A particle on a graph of eight sites and ten bonds with three leads

A particle hops with amplitude −1 along the bonds 1–2, 1–3, 2–4, 3–4, 3–5, 3–6, 4–7, 5–8, 6–7, 6–8, and along semi-infinite chains: one at site 2, one at site 3 and one at site 5. The graph's sites have energies ε, and the chains' sites 0. Is the bottom of the spectrum, E₀, a bound state below the band edge −2?
  (a) ε = (0, 3, 0, 0, 2, 2, 0, 0)
  (b) ε = (1, 0, 0, 0, 1, 0, 1, 0)
  (c) ε = (2, 1, 0, 0, 1, 2, 1, 3)
  (d) ε = (0, 0, 0, 1, 0, 0, 0, 0)

Bounds are rounded outwards (lower ones down, upper ones up). Percentages come from the rounded numbers as printed.

(a) No hopping is positive, so for any positive ψ, H minus the ratios Hψ/ψ is a sum of squares. The least ratio is therefore a lower bound, even if ψ is not normalizable. Let ψ change by a factor x with each step out along a chain, where the ratio is then −x − 1/x. With x = 1/2 and ψ = (16, 8, 30, 21, 10, 12, 14, 9), Hψ on the graph is
  −8 − 30 = −38, 24 − 16 − 21 − 4 = −17, −16 − 21 − 10 − 12 − 15 = −74, −8 − 30 − 14 = −52, 20 − 30 − 9 − 5 = −24, 24 − 30 − 14 − 9 = −29, −21 − 12 = −33, −10 − 12 = −22
The least ratio is −52/21 there and −5/2 outside, so E₀ ≥ −5/2 = −2.5.

For an upper bound, take x = 1/2 and ψ = (5, 2, 9, 6, 3, 4, 4, 3). A chain at site i has the amplitudes ψᵢx, ψᵢx², …, which add ψᵢ²x²/(1 − x²) to the squared norm and −2ψᵢ²x/(1 − x²) to the energy. Over the chains Σψᵢ² = 94, so ⟨H⟩ = [−2(10 + 45 + 12 + 54 + 27 + 36 + 24 + 9 + 16 + 12) + 12 + 18 + 32 − 94·(4/3)]/[196 + 94·(1/3)] = −830/341 ≤ −2.4340. As that is below −2, the particle binds.

Hence −2.5 ≤ E₀ ≤ −2.4340, a gap of 15% of the trial state's binding energy (2.434 − 2 = 0.434). Numerically (uncertified) E₀ ≈ −2.4422, so the lower bound has 88% of the slack.

(b) With x = 4/9 and ψ = (10, 12, 24, 17, 11, 16, 9, 10), Hψ is
  10 − 12 − 24 = −26, −10 − 17 − 16/3 = −97/3, −10 − 17 − 11 − 16 − 32/3 = −194/3, −12 − 24 − 9 = −45, 11 − 24 − 10 − 44/9 = −251/9, −24 − 9 − 10 = −43, 9 − 17 − 16 = −24, −11 − 16 = −27
The least ratio is −27/10 there and −97/36 outside, so E₀ ≥ −27/10 = −2.7.

For an upper bound, take x = 1/2 and ψ = (3, 4, 7, 5, 3, 5, 3, 3). Over the chains Σψᵢ² = 74, so ⟨H⟩ = [−2(12 + 21 + 20 + 35 + 21 + 35 + 15 + 9 + 15 + 15) + 9 + 9 + 9 − 74·(4/3)]/[151 + 74·(1/3)] = −1403/527 ≤ −2.6622. As that is below −2, the particle binds.

Hence −2.7 ≤ E₀ ≤ −2.6622, a gap of 5.7% of the trial state's binding energy (2.6622 − 2 = 0.6622). Numerically E₀ ≈ −2.6705, so the lower bound has 78% of the slack.

(c) With x = 6/11 and ψ = (8, 10, 25, 18, 11, 9, 8, 4), Hψ is
  16 − 10 − 25 = −19, 10 − 8 − 18 − 60/11 = −236/11, −8 − 18 − 11 − 9 − 150/11 = −656/11, −10 − 25 − 8 = −43, 11 − 25 − 4 − 6 = −24, 18 − 25 − 8 − 4 = −19, 8 − 18 − 9 = −19, 12 − 11 − 9 = −8
The least ratio is −43/18 there and −157/66 outside, so E₀ ≥ −43/18 ≥ −2.3889.

For an upper bound, take x = 4/7 and ψ = (3, 3, 9, 6, 4, 3, 3, 1). Over the chains Σψᵢ² = 106, so ⟨H⟩ = [−2(9 + 27 + 18 + 54 + 36 + 27 + 18 + 4 + 9 + 3) + 18 + 9 + 16 + 18 + 9 + 3 − 106·(56/33)]/[170 + 106·(16/33)] ≤ −2.3346. As that is below −2, the particle binds.

Hence −2.3889 ≤ E₀ ≤ −2.3346, a gap of 16% of the trial state's binding energy (2.3346 − 2 = 0.3346). Numerically E₀ ≈ −2.3429, so the lower bound has 85% of the slack.

(d) With x = 3/7 and ψ = (14, 12, 27, 14, 17, 19, 12, 13), Hψ is
  −12 − 27 = −39, −14 − 14 − 36/7 = −232/7, −14 − 14 − 17 − 19 − 81/7 = −529/7, 14 − 12 − 27 − 12 = −37, −27 − 13 − 51/7 = −331/7, −27 − 12 − 13 = −52, −14 − 19 = −33, −17 − 19 = −36
The least ratio is −529/189 there and −58/21 outside, so E₀ ≥ −529/189 ≥ −2.7990.

For an upper bound, take x = 3/7 and ψ = (4, 3, 8, 4, 5, 5, 3, 4). Over the chains Σψᵢ² = 98, so ⟨H⟩ = [−2(12 + 32 + 12 + 32 + 40 + 40 + 12 + 20 + 15 + 20) + 16 − 98·(21/20)]/[180 + 98·(9/40)] ≤ −2.7562. As that is below −2, the particle binds.

Hence −2.7990 ≤ E₀ ≤ −2.7562, a gap of 5.7% of the trial state's binding energy (2.7562 − 2 = 0.7562). Numerically E₀ ≈ −2.7643, so the lower bound has 81% of the slack.